Weighted Anderson clusters for the spin-(½, ½, ½, 3/2) Heisenberg chain with bond pattern J, J, J′, J′

Each cell n ∈ ℤ has spins aₙ, bₙ, cₙ and dₙ of lengths ½, ½, ½ and 3/2 (ħ = 1), and

H = Σₙ [aₙ·bₙ + bₙ·cₙ − 1.5 (cₙ·dₙ + dₙ·aₙ₊₁)].

Bound the ground-state energy per cell, e, by sharing each coupling among its copies in a finite cluster, equally and then optimally.

Gaps and percentage ranges come from the printed, rounded bounds, and the ranges are rounded outwards (lower ends down, upper ends up).

If the translates of K add up to H, then e is at least K's lowest level. All bounds are verified and rounded outwards. On the consecutive sites d₁, a₂, b₂, c₂, d₂ (written d₁…d₂), equal shares give

K = a₂·b₂ + b₂·c₂ − (3/2) (c₂·d₂ + d₁·a₂).

For total spin 7/2, with d₁ + a₂, d₁ + a₂ + b₂ and d₁ + a₂ + b₂ + c₂ of lengths (1, 3/2, 2), (2, 3/2, 2), (2, 5/2, 2) or (2, 5/2, 3), the matrix is [[7/8, √15/8, 0, 0], [√15/8, −111/40, √6/5, 0], [0, √6/5, −19/40, −3√15/8], [0, 0, −3√15/8, −5/8]]. The sectors of K begin at −2.600 for total spin ½ (6 multiplets), −2.732 for 3/2 (8), −2.860 for 5/2 (7), −(4 + 3√7)/4 ≈ −2.98431 for 7/2 (4) and −1.75 for 9/2 (1). So e ≥ −2.9844.

On a₁…d₂, equal shares give

K = (1/2) (a₁·b₁ + a₂·b₂ + b₁·c₁ + b₂·c₂) − (3/4) (c₁·d₁ + c₂·d₂) − (3/2) d₁·a₂.

The lowest sectors of K begin at −2.871 for total spin 1 (49 multiplets), −2.931 for 2 (55), −2.989 for 3 (42) and −3.045 for 4 (22). So e ≥ −3.045.

The lowest multiplet has ⟨a₁·b₁⟩ = −0.64 and ⟨a₂·b₂⟩ = −0.35; ⟨b₁·c₁⟩ = −0.28 and ⟨b₂·c₂⟩ = −0.42; ⟨c₁·d₁⟩ = 0.726 and ⟨c₂·d₂⟩ = 0.721. To first order, moving part of a positive coupling to a copy with a higher mean, or of a negative coupling to a copy with a lower mean, raises the level, though the joint optimum need not follow this for every copy. Optimizing and rounding gives

K = 0.025 a₁·b₁ + 0.975 a₂·b₂ + 0.075 b₁·c₁ + 0.925 b₂·c₂ − 0.17 c₁·d₁ − 1.33 c₂·d₂ − 1.5 d₁·a₂.

The lowest sectors of K begin at −2.863 for total spin 2, −2.970 for 3, −2.9835 for 4 and −2.922 for 5. So e ≥ −2.9835.

Matrix-product states of bond dimension χ give e ≤ −2.964 (χ = 2) and −2.9753 (χ = 4 to 48). For 11 of the 24 clusters tried, picked by their results, the table has the lower bound with equal shares, that level's total spin, and the bound with optimized shares. A gap is the distance to −2.9753 as a fraction of |e| ≈ 2.9753.

cluster | spins | states | equal shares | total spin | gap | optimized | gap | time
d₁…d₂ | 5 | 128 | −2.9844 | 7/2 | 0.31% | −2.9844 | 0.31% | 0.01 s
a₁…b₂ | 6 | 128 | −3.045 | 2 | 2.3% | −3.043 | 2.3% | 0.01 s
b₁…c₂ | 6 | 128 | −3.045 | 2 | 2.3% | −3.043 | 2.3% | 0.01 s
c₁…d₂ | 6 | 256 | −3.015 | 4 | 1.3% | −2.9844 | 0.31% | 0.03 s
d₁…a₃ | 6 | 256 | −3.015 | 4 | 1.3% | −2.9844 | 0.31% | 0.03 s
b₁…d₂ | 7 | 512 | −3.025 | 7/2 | 1.7% | −2.9844 | 0.31% | 0.04 s
a₁…d₂ | 8 | 1024 | −3.045 | 4 | 2.3% | −2.9835 | 0.28% | 0.08 s
d₁…d₃ | 9 | 4096 | −2.9799 | 11/2 | 0.15% | −2.9794 | 0.14% | 0.1 s
c₁…d₃ | 10 | 8192 | −2.998 | 6 | 0.76% | −2.9794 | 0.14% | 0.3 s
b₁…d₃ | 11 | 16384 | −3.005 | 11/2 | 1.0% | −2.9794 | 0.14% | 1 s
d₁…b₄ | 11 | 16384 | −3.005 | 11/2 | 1.0% | −2.9794 | 0.14% | 1 s

So −2.9794 ≤ e ≤ −2.9753. The lower bound comes from the row d₁…d₃, by a separate certificate that is not printed. The cluster a₁…b₂, which cuts d₀·a₁ on the left and b₂·c₂ on the right, leaves an optimized gap of 0.0677, which is 7.4 times the 0.0091 of c₁…d₂, which cuts b₁·c₁ on the left and d₂·a₃ on the right. On a₁…d₂ optimizing gains 0.0615. With the rest kept equal, reweighting aₙ·bₙ and bₙ·cₙ alone recovers 92% of the unrounded gain; cₙ·dₙ alone, 0.2% (separate gains need not add up).

On d₁…b₄, the rounded shares below, listed from left to right, prove e ≥ −2.9796. This cluster's −2.9794 in the table above uses the shares before rounding. At the optimum, some state of the lowest level gives all copies of a term one mean. The means are uncertified.

term | copies' means at equal shares | new shares | common mean at the optimum | trial state
aₙ·bₙ | −0.37, −0.36, −0.51 | 0.47, 0.53, 0 | −0.408 | −0.409
bₙ·cₙ | −0.44, −0.45 | 0.53, 0.47 | −0.409 | −0.409
cₙ·dₙ | 0.72, 0.71 | −0.84, −0.66 | 0.721 | 0.719
dₙ·aₙ₊₁ | 0.73, 0.72, 0.70 | −0.65, −0.84, −0.01 | 0.721 | 0.719

The classical energy is −2.75, so fluctuations deepen it by 8.1 to 8.4%. Linear spin-wave theory gives −2.9417, above [−2.9794, −2.9753].

With coupling J on cₙ·dₙ and dₙ·aₙ₊₁, the cluster a₁…d₂ has these rounded best shares. The upper bounds use χ ≤ 16.

J | equal-share bound | shares of aₙ·bₙ | bₙ·cₙ | cₙ·dₙ | e ≥ | e ≤
−0.375 | −1.449 | 0, 1 | 0, 1 | 0, −0.375 | −1.42966 | −1.42877
−0.75 | −1.963 | 0, 1 | 0, 1 | 0, −0.75 | −1.9241 | −1.9205
−2.25 | −4.151 | 0, 1 | 0, 1 | −0.25, −2 | −4.081 | −4.066
−3 | −5.265 | 0, 1 | 0, 1 | −0.5, −2.5 | −5.189 | −5.171